Power iteration with two-sided bounds for the quantum dimer model on a graph of twelve sites and 20 bonds

The bonds ⟨ij⟩ are 1–2, 1–3, 2–3, 2–4, 3–4, 3–5, 3–6, 4–6, 4–7, 5–6, 5–8, 5–9, 6–7, 6–8, 6–10, 7–10, 8–10, 9–11, 9–12, 11–12. The states are the coverings of all sites by disjoint bonds. Each way of re-pairing two dimers has amplitude −t, and adds v to the energy of the covering that allows it. Enclose the lowest eigenvalue E₀ for
  (a) t = 3; v = −4
  (b) t = 1; v = −1
  (c) t = 2; v = −1
  (d) t = 3; v = 1

Bounds are rounded outwards (lower ones down, upper ones up). Percentages come from the rounded numbers as printed.

(a) No off-diagonal element is positive, so by Perron–Frobenius some ground state is nonnegative and has every symmetry. Up to the site permutation (11 12), the amplitudes are ψ₁ on [1–2 3–4 5–9 6–7 8–10 11–12], ψ₂ on [1–2 3–4 5–9 6–8 7–10 11–12], ψ₃ on [1–2 3–6 4–7 5–9 8–10 11–12], ψ₄ on [1–3 2–4 5–9 6–7 8–10 11–12], ψ₅ on [1–3 2–4 5–9 6–8 7–10 11–12]. On the amplitudes, H acts as
  (Hψ)₁ = −12ψ₁ − 3ψ₂ − 3ψ₃ − 3ψ₄
  (Hψ)₂ = −3ψ₁ − 8ψ₂ − 3ψ₅
  (Hψ)₃ = −3ψ₁ − 4ψ₃
  (Hψ)₄ = −3ψ₁ − 8ψ₄ − 3ψ₅
  (Hψ)₅ = −3ψ₂ − 3ψ₄ − 8ψ₅

For any positive ψ, E₀ lies between the least and the greatest ratio Hψ/ψ (Collatz–Wielandt), taken entry by entry. A well-chosen constant minus H amplifies the ground state. Apply −H repeatedly, removing common factors. Each row gives valid bounds, rounded outwards, with the first entry that sets each, and the best are kept:
ψ | Hψ | least ratio | greatest ratio
(1, 1, 1, 1, 1) | (−21, −14, −7, −14, −14) | −21.0000 (ψ₁) | −7.0000 (ψ₃)
(3, 2, 1, 2, 2) | (−51, −31, −13, −31, −28) | −17.0000 (ψ₁) | −13.0000 (ψ₃)
(51, 31, 13, 31, 28) | (−837, −485, −205, −485, −410) | −16.4118 (ψ₁) | −14.6428 (ψ₅)
(837, 485, 205, 485, 410) | (−13569, −7621, −3331, −7621, −6190) | −16.2488 (ψ₃) | −15.0975 (ψ₅)
The last ψ has ⟨H⟩ = −21970378/1381144 ≤ −15.9073.

Hence −16.2488 ≤ E₀ ≤ −15.9073, a gap of 8.7% of the trial energy's depth below the best unsymmetrized configuration (at −12). Numerically (uncertified) E₀ ≈ −15.9325, so the lower bound has 93% of the slack.

(b) Now
  (Hψ)₁ = −3ψ₁ − ψ₂ − ψ₃ − ψ₄
  (Hψ)₂ = −ψ₁ − 2ψ₂ − ψ₅
  (Hψ)₃ = −ψ₁ − ψ₃
  (Hψ)₄ = −ψ₁ − 2ψ₄ − ψ₅
  (Hψ)₅ = −ψ₂ − ψ₄ − 2ψ₅

Apply −H repeatedly:
ψ | Hψ | least ratio | greatest ratio
(1, 1, 1, 1, 1) | (−6, −4, −2, −4, −4) | −6.0000 (ψ₁) | −2.0000 (ψ₃)
(3, 2, 1, 2, 2) | (−14, −9, −4, −9, −8) | −4.6667 (ψ₁) | −4.0000 (ψ₃)
(14, 9, 4, 9, 8) | (−64, −40, −18, −40, −34) | −4.5715 (ψ₁) | −4.2500 (ψ₅)
(32, 20, 9, 20, 17) | (−145, −89, −41, −89, −74) | −4.5556 (ψ₃) | −4.3529 (ψ₅)
(145, 89, 41, 89, 74) | (−654, −397, −186, −397, −326) | −4.5366 (ψ₃) | −4.4054 (ψ₅)
The last ψ has ⟨H⟩ = (−94830 − 35333 − 7626 − 35333 − 24124)/(21025 + 7921 + 1681 + 7921 + 5476) ≤ −4.4804.

Hence −4.5366 ≤ E₀ ≤ −4.4804, a gap of 3.8% of the trial energy's depth below the best unsymmetrized configuration (at −3). Numerically E₀ ≈ −4.4812, so the lower bound has 99% of the slack.

(c) Now
  (Hψ)₁ = −3ψ₁ − 2ψ₂ − 2ψ₃ − 2ψ₄
  (Hψ)₂ = −2ψ₁ − 2ψ₂ − 2ψ₅
  (Hψ)₃ = −2ψ₁ − ψ₃
  (Hψ)₄ = −2ψ₁ − 2ψ₄ − 2ψ₅
  (Hψ)₅ = −2ψ₂ − 2ψ₄ − 2ψ₅

Apply 1 − H repeatedly:
ψ | Hψ | least ratio | greatest ratio
(1, 1, 1, 1, 1) | (−9, −6, −3, −6, −6) | −9.0000 (ψ₁) | −3.0000 (ψ₃)
(10, 7, 4, 7, 7) | (−66, −48, −24, −48, −42) | −6.8572 (ψ₂) | −6.0000 (ψ₃)
(76, 55, 28, 55, 49) | (−504, −360, −180, −360, −318) | −6.6316 (ψ₁) | −6.4285 (ψ₃)
(580, 415, 208, 415, 367) | (−3816, −2724, −1368, −2724, −2394) | −6.5794 (ψ₁) | −6.5231 (ψ₅)
The last ψ has ⟨H⟩ = −5637342/858803 ≤ −6.5641.

Hence −6.5794 ≤ E₀ ≤ −6.5641, a gap of 0.43% of the trial energy's depth below the best unsymmetrized configuration (at −3). Numerically E₀ ≈ −6.5643, so the lower bound has 99% of the slack.

(d) Now
  (Hψ)₁ = 3ψ₁ − 3ψ₂ − 3ψ₃ − 3ψ₄
  (Hψ)₂ = −3ψ₁ + 2ψ₂ − 3ψ₅
  (Hψ)₃ = −3ψ₁ + ψ₃
  (Hψ)₄ = −3ψ₁ + 2ψ₄ − 3ψ₅
  (Hψ)₅ = −3ψ₂ − 3ψ₄ + 2ψ₅

Apply 6 − H repeatedly:
ψ | Hψ | least ratio | greatest ratio
(1, 1, 1, 1, 1) | (−6, −4, −2, −4, −4) | −6.0000 (ψ₁) | −2.0000 (ψ₃)
(6, 5, 4, 5, 5) | (−24, −23, −14, −23, −20) | −4.6000 (ψ₂) | −3.5000 (ψ₃)
(60, 53, 38, 53, 50) | (−252, −224, −142, −224, −218) | −4.3600 (ψ₅) | −3.7368 (ψ₃)
(306, 271, 185, 271, 259) | (−1263, −1153, −733, −1153, −1108) | −4.2780 (ψ₅) | −3.9621 (ψ₃)
The last ψ has ⟨H⟩ = −1433981/341824 ≤ −4.1950.

Hence −4.2780 ≤ E₀ ≤ −4.1950, a gap of 1.6% of the trial energy's depth below the best unsymmetrized configuration (at 1). Numerically E₀ ≈ −4.1975, so the lower bound has 97% of the slack.